Sum-rule bounds on the π polarizability of 2-pyrone

2-Pyrone, C₅H₄O₂, is the planar ring O–C(O)–CH–CH–CH–CH, numbered 1 to 6 in that order, with O7 on C2. The ring atoms lie on a circle in the yz plane, with z pointing from its centre to O1 and numbers increasing from +z towards +y, and outside bonds are radial. It has O1–C2 = 1.39, C2–C3 = 1.47, C3–C4 = 1.36, C4–C5 = 1.44, C5–C6 = 1.36, C6–O1 = 1.33, C2–O7 = 1.20 and C–H = 1.09 Å. Ĥ is the Coulomb Hamiltonian of 8 π electrons (42 more are frozen) in 7 orbitals: π₁² π₂² π₃² π₄² of Hartree–Fock (RHF) in cc-pVDZ, and the 3 virtual π combinations closest to the STO-3G space. Its rounded integrals define a finite-basis problem, not the continuum one. Energies are in Eh, with totals counted from E(RHF) = −341.398 Eh. The Fock levels are π₁ −0.665 (57% on O1), π₂ −0.517 (50% on O7), π₃ −0.456 (35% on C4), π₄ −0.330 (28% on C3), π₅ 0.162 (30% on C4), π₆ 0.251 (32% on C2) and π₇ 0.402. Percentages are uncertified weights of orbitals on atoms and, below, of vectors in excitations i → a of the RHF determinant (only the largest are listed).

ψ is the lowest of 490 ¹A′ states (in Cs). An excited state n, at ω above it, has strength s = |⟨n|Y|ψ⟩|², where Y sums the electrons' coordinates. Bound α_yy = 2Σs/ω, and likewise α_zz, in atomic units, from the sums m_k = Σsωᵏ, which are expectation values in ψ, and a sharp floor under ω. Bounds are rounded outwards. Widths are taken from the printed bounds; other table entries, intermediate steps and diagnostics use unrounded values.

Y takes ψ into 489 excited ¹A′ states, as 42% π₄ → π₅, 18% π₂ → π₆ and 10% π₄ → π₆. The lowest (75% π₄ → π₅) has ω ≥ Δ = 0.287. Both ψ and Δ come from an untimed diagonalization, and are then verified. The sums are m₀ = 4.73939, m₁ = 1.97733, m₂ = 0.885710 and m₃ = 0.430742. Putting every ω at Δ gives Unsöld's α_yy ≤ 2m₀/Δ = 9.4788/0.287 ≈ 33.1. The mean is a₁ = m₁/m₀ = 0.41721, so by convexity α_yy ≥ 9.4788/0.41721 ≈ 22.7. With the variance b₁² = m₂/m₀ − a₁² ≈ 0.01282, the worst case is a 2×2 matrix with elements a₁, b₁ and a* that has one level at Δ. That needs a* = 0.287 + 0.01282/(0.41721 − 0.287) ≈ 0.385, so α_yy ≤ 9.4788/(0.41721 − 0.01282/0.3854) ≈ 24.7. From m₃ the true element is a₂ ≈ 0.5905, and 9.4788/(0.41721 − 0.01282/0.5905) ≈ 23.96 is a lower bound again. In general the sums through m_2k fix k Lanczos steps, and α_yy = 2m₀/(a₁ − b₁²/(a₂ − b₂²/…)). As the derivatives of 1/ω alternate in sign, this is too low when cut off after a_k (Gauss), and too high when closed by the a* that puts a pole at Δ (Radau):
k | a_k | b_k | a* | α_yy ≥ | ≤ | width/middle
1 | 0.4172 | 0.1132 | 0.3854 | 22.7 | 24.7 | 8.4%
2 | 0.5905 | 0.3229 | 0.7954 | 23.96 | 24.35 | 1.6%
3 | 1.071 | 0.3986 | 0.8632 | 24.228 | 24.298 | 0.29%
4 | 1.251 | 0.4918 | 0.9107 | 24.272 | 24.288 | 0.066%
5 | 1.368 | 0.6186 | 1.123 | 24.2812 | 24.2850 | 0.016%

The 5 steps take 0.9 ms. At k = 2, Gauss puts the rounded strengths 3.810 at 0.361 and 0.929 at 0.646, and Radau 1.659 at 0.287, 3.024 at 0.477 and 0.056 at 1.039. The uncertified spectrum's main lines are 1.41 at 0.288 (75% π₄ → π₅), 0.626 at 0.402 (44% π₄ → π₆) and 0.661 at 0.443 (40% π₃ → π₅). Radau's pole at Δ gives 47% of its bound, and the real level 40% of α_yy. The upper side has 17% of the unrounded slack. The oscillator strengths sum to 2m₁ = 3.95, against 8 active electrons.

Z takes ψ into 489 excited ¹A′ states, as 45% π₄ → π₆ and 34% π₃ → π₅. The lowest (75% π₄ → π₅) has ω ≥ Δ = 0.287. Here m₀ = 4.036, so α_zz ≤ 8.071/0.287 ≈ 28.2, and then:
k | a_k | b_k | a* | α_zz ≥ | ≤ | width/middle
1 | 0.4480 | 0.08260 | 0.3294 | 18.01 | 18.89 | 4.8%
2 | 0.7400 | 0.2937 | 0.4971 | 18.39 | 18.52 | 0.70%
3 | 1.082 | 0.4625 | 0.6525 | 18.439 | 18.464 | 0.14%

By each table's last row, the difference α_yy − α_zz lies in [5.8172, 5.8460], and its sign is settled at k = 1. At a frequency ν < 0.287, 2/ω becomes 1/(ω − ν) + 1/(ω + ν). At k = 5, the ν² coefficient of α_yy lies in [190.65, 191.34], and α_yy(ν) in:
ν | k = 1 | k = 2 | k = 5
0.086 | [23.7, 26.4] | [25.28, 25.92] | [25.797, 25.809]
0.17 | [27.2, 33.7] | [30.1, 32.5] | [31.95, 32.06]
0.26 | [37.1, 93.4] | [47.1, 82.7] | [69.3, 77.0]